Enclosing the natural occupation numbers of H₂CSH⁺

H₂CSH⁺ has a symmetric H₂C–S unit in the yz plane, with z pointing from C to S, and H′ turned about z by τ from the +y side. It has C–H = 1.10 Å, C–S = 1.63 Å, S–H′ = 1.37 Å, ∠HCS = 121°, ∠CSH′ = 99° and τ = 0°. Ĥ is the Coulomb Hamiltonian of 8 electrons (16 more are frozen) in 8 orbitals: 8a′² 9a′² 10a′² 2a″² of Hartree–Fock (RHF) in cc-pVDZ, and the span of their 4 most occupied MP2 natural virtuals. Its rounded integrals define a finite-basis problem, not the continuum one. Energies are in mEh, with totals counted from E(RHF) = −436.834 Eh. The Fock levels are 8a′ −928 (46% on C), 9a′ −864 (41% on C), 10a′ −750 (68% on S), 2a″ −703 (72% on S), 3a″ −132 (69% on C), 11a′ 80 (53% on S), 12a′ 202 and 13a′ 313. Percentages are uncertified weights of orbitals on sets of like atoms and, below, of vectors in excitations i → a of the RHF determinant (only the largest are listed).

ψ is the lowest of 924 ¹A′ states (in Cs), and n₁ ≥ … ≥ n₈ are the eigenvalues of its spin-summed one-electron density matrix. Given sharp floors L under its energy and β under the next level, bound them from the energies E and occupations of trial states φ: configuration interaction with at most a given number of unpaired electrons, the seniority. Bounds are rounded outwards. Widths are taken from the printed bounds; other table entries, intermediate steps and diagnostics use unrounded values.

As an exception, sums of occupations come from their rounded bounds. The margin (±) from Weyl's inequality is rounded up.

The second ¹A′ level (84% 2a″ → 3a″), rounded down, is β = 273. A verified Cholesky factorization of Ĥ − β plus a rank-one term proves that only ψ lies below it (this step needs the whole matrix, and is not timed below). A converged Temple bound gives L ≈ −69.0123. By Eckart, the angle between φ and ψ has sin²θ ≤ (E − L)/(β − L). Half of any orbital's occupation is a probability, sin²α, and no measurement separates two states by more than their angle, so α moves by at most θ. By min–max this holds for each n_k.

Seniority 4 lies 0.20583 above L, so θ ≤ arcsin √(0.20583/342.012) ≈ 0.02454. Its n₅ = 0.0588 has α = 0.1724, so ψ's lies between 2 sin²(0.1724 − θ) and 2 sin²(0.1724 + θ), in [0.043, 0.077]. Its n₄ = 1.9411 has α = 1.3983, so ψ's lies between 2 sin²(1.3983 − θ) and 2 sin²(1.3983 + θ), in [1.923, 1.957]. Weyl's inequality with the trace distance gives only n₅ = 0.0588 ± 0.0491. The last column divides by the uncertified true n₅ = 0.0590.
φ | dimension | ms to find φ | E − L | θ ≤ | true θ (uncertified) | n₄ of φ | of ψ | n₅ of φ | of ψ | width/n₅
RHF | 1 | <0.1 | 69.0 | 0.466 | 0.24 | 2 | [1.596, 2] | 0 | [0, 0.404] | 6.8
seniority 0 | 70 | 0.8 | 34.1 | 0.322 | 0.17 | 1.9438 | [1.557, 2] | 0.0556 | [0, 0.442] | 7.5
seniority 2 | 390 | 12 | 25.6 | 0.278 | 0.15 | 1.9391 | [1.617, 2] | 0.0606 | [0, 0.382] | 6.5
seniority 4 | 750 | 63 | 0.206 | 0.0246 | 0.0095 | 1.9411 | [1.923, 1.957] | 0.0588 | [0.043, 0.077] | 0.58
seniority 6 | 910 | 110 | 0.0307 | 0.00949 | 0.0035 | 1.9409 | [1.934, 1.948] | 0.0590 | [0.052, 0.066] | 0.24

With seniority 6's θ ≤ 0.00949:
occupation | φ's natural orbital | in φ | α | in ψ
n₁ | 60% 8a′ | 1.9956 | 1.5238 | [1.9936, 1.9972]
n₂ | 44% 9a′ | 1.9783 | 1.4663 | [1.9741, 1.9821]
n₃ | 73% 10a′ | 1.9706 | 1.4492 | [1.9658, 1.9750]
n₄ | 100% 2a″ | 1.9409 | 1.3981 | [1.934, 1.948]
n₅ | 100% 3a″ | 0.0590 | 0.1726 | [0.052, 0.066]
n₆ | 93% 11a′ | 0.0281 | 0.1187 | [0.0237, 0.0328]
n₇ | 73% 12a′ | 0.0174 | 0.0934 | [0.0140, 0.0211]
n₈ | 78% 13a′ | 0.0102 | 0.0715 | [0.0076, 0.0131]

The weak occupations, from n₅ on, add up to [0.097, 0.133], while 8 less the others gives [0.097, 0.133]. Between 0.02 and 1.98, a common rule for choosing active orbitals, lie n₃ to n₆, and n₂ and n₇ remain undecided. Lowering L by 0.1 would widen n₅ to [0.046, 0.073], by 1 to [0.027, 0.102] and by 10 to [0, 0.226].

Varying C–S, with new orbitals, seniority 6 gives:
C–S | E − L | β − L | θ ≤ | n₄ of φ | of ψ | n₅ of φ | of ψ
1.40 Å | 0.0208 | 438 | 0.00689 | 1.9550 (2a″) | [1.9507, 1.9590] | 0.0456 (3a″) | [0.0415, 0.0498]
1.63 Å | 0.0307 | 342 | 0.00949 | 1.9409 (2a″) | [1.934, 1.948] | 0.0590 (3a″) | [0.052, 0.066]
1.90 Å | 0.0132 | 264 | 0.00706 | 1.9370 (2a″) | [1.9319, 1.9419] | 0.0623 (3a″) | [0.0575, 0.0674]
2.20 Å | 0.00471 | 287 | 0.00405 | 1.9314 (10a′) | [1.9284, 1.9344] | 0.0670 (11a′) | [0.0641, 0.0700]
2.60 Å | 0.0326 | 272 | 0.0110 | 1.8948 (10a′) | [1.884, 1.905] | 0.1072 (11a′) | [0.097, 0.118]